Two bosons and an impurity in a one-dimensional trap

Two identical bosons A of mass 3 and an atom B of mass 2 move on a continuous line, each in a harmonic trap with ħ = ω = 1. Pairs repel by gδ(x − x′), with g(AA) = 5 and g(AB) = 5. E is the third level of odd parity of the internal motion, without the centre of mass's ½.

Bounds are rounded outwards (lower ones down, upper ones up). Gaps come from the printed numbers.

In mass-scaled coordinates this is a plane oscillator, where a pair of reduced mass μ makes a δ line of strength γ = g√μ: 5√(3/2) = 6.1237 for AA and 5√(6/5) = 5.4772 for AB. Each ordering fills a wedge of angle φ, with cos²φ = (3/2) × (6/5)/3² = 1/5 (63.435°) for AAB and cos²φ = (6/5) × (6/5)/2² = 9/25 (53.130°) for ABA. Free levels are 2, 4, 4, 6, 6, 6, 8, 8, …, and hard cores on all three pairs give 1 + 360°/63.435° in AAB, so 4 ≤ E ≤ 6.676.

In the free states with (3, 0) and (1, 2) quanta along and across AA, √π V = 6.1237 × [[1, 0], [0, 1/2]] + 2 × 5.4772 × [[1/5, −0.1386], [−0.1386, 29/50]] ≈ [[8.315, −1.518], [−1.518, 9.415]], with eigenvalues 7.250 and 10.480, so first order estimates 4 + 10.480/√π = 9.913, beyond even the hard-core value.

Weinstein weakens each line by letting it act on only n Hermite modes. With G their free resolvent, each negative eigenvalue of 1/γ + G(ε) is a level lifted above ε. Take ε = 4.84 and the mode x exp(−x²/2), which leaves 3.34 for the motion across. On one line G = Γ(−1.42)/2Γ(−0.92) = −0.0988. Between lines whose directions differ by θ, √π G = Σⱼ C(2j, j) 4⁻ʲ cos²ʲ⁻¹θ (cos²θ − 2j sin²θ)/(2j + 2 − ε):
AA and AB, θ = 63.435°: √(1/5) × [−1/2.84 + (7/10)/0.84 − (9/40)/1.16 − (23/400)/3.16 − (217/16000)/5.16 + …], so the whole series gives G = 0.0671
AB and the other AB, θ = 180° − 53.130°: −√(9/25) × [−1/2.84 + (23/50)/0.84 − (297/1000)/1.16 − 0.141/3.16 − 0.0607/5.16 + …], so G = 0.0413.
On AA and the normalized sum of the AB modes (whose coupling to AA gains √2), 1/γ + G = [[0.1633 − 0.0988, 0.0949], [0.0949, 0.1826 − 0.0988 + 0.0413]], with eigenvalues −0.0048 and 0.194. Of three free levels under 4.84, two can stay, so E ≥ 4.84. At 4.89, [[0.097, 0.077], [0.077, 0.170]] lifts zero of three, too few.

Rayleigh–Ritz with polynomials in each wedge's polar coordinates gives upper bounds. Gaps are relative to the shift from 4, about 2.08.
n | trial functions | lower | upper | gap | time
1 | hard cores | 4.84 | 6.68 | 88% | 80 ms
2 | hard cores | 5.95 | 6.68 | 35% | 90 ms
4 | 40 | 6.0807 | 6.0866 | 0.28% | 0.10 s
8 | 84 | 6.0808592 | 6.0808613 | 0.00010% | 0.14 s
16 | 180 | 6.08086040 | 6.08086050 | 4.8×10⁻⁶% | 0.24 s
So 6.08086040 ≤ E ≤ 6.08086050. Eight modes give 5.065 without AA (whose trial ⟨V⟩ is 0.275) and 4.829 without AB (whose trial ⟨V⟩ is 0.277).

The same methods enclose the other low levels of this symmetry.
level | free | bounds (lower at n = 8) | all cores hard
lowest | 2 | [3.434372, 3.434457] | 1 + 180°/63.435° ≈ 3.838 in AAB
second | 4 | [5.36453, 5.36490] | 3 + 180°/63.435° ≈ 5.838 in AAB
fourth | 6 | [7.29826, 7.29886] | 1 + 360°/53.130° ≈ 7.776 in ABA
fifth | 6 | [7.32097, 7.32138] | 5 + 180°/63.435° ≈ 7.838 in AAB
sixth | 6 | [8.021841, 8.021853] | 3 + 360°/63.435° ≈ 8.675 in AAB

Scaling all couplings:
g(AA), g(AB) | lower at n = 16 | upper
0.5, 0.5 | 4.5177116 | 4.5177117
2.5, 2.5 | 5.6118523 | 5.6118525
10, 10 | 6.3727450 | 6.3727452
50, 50 | 6.6157563 | 6.6157564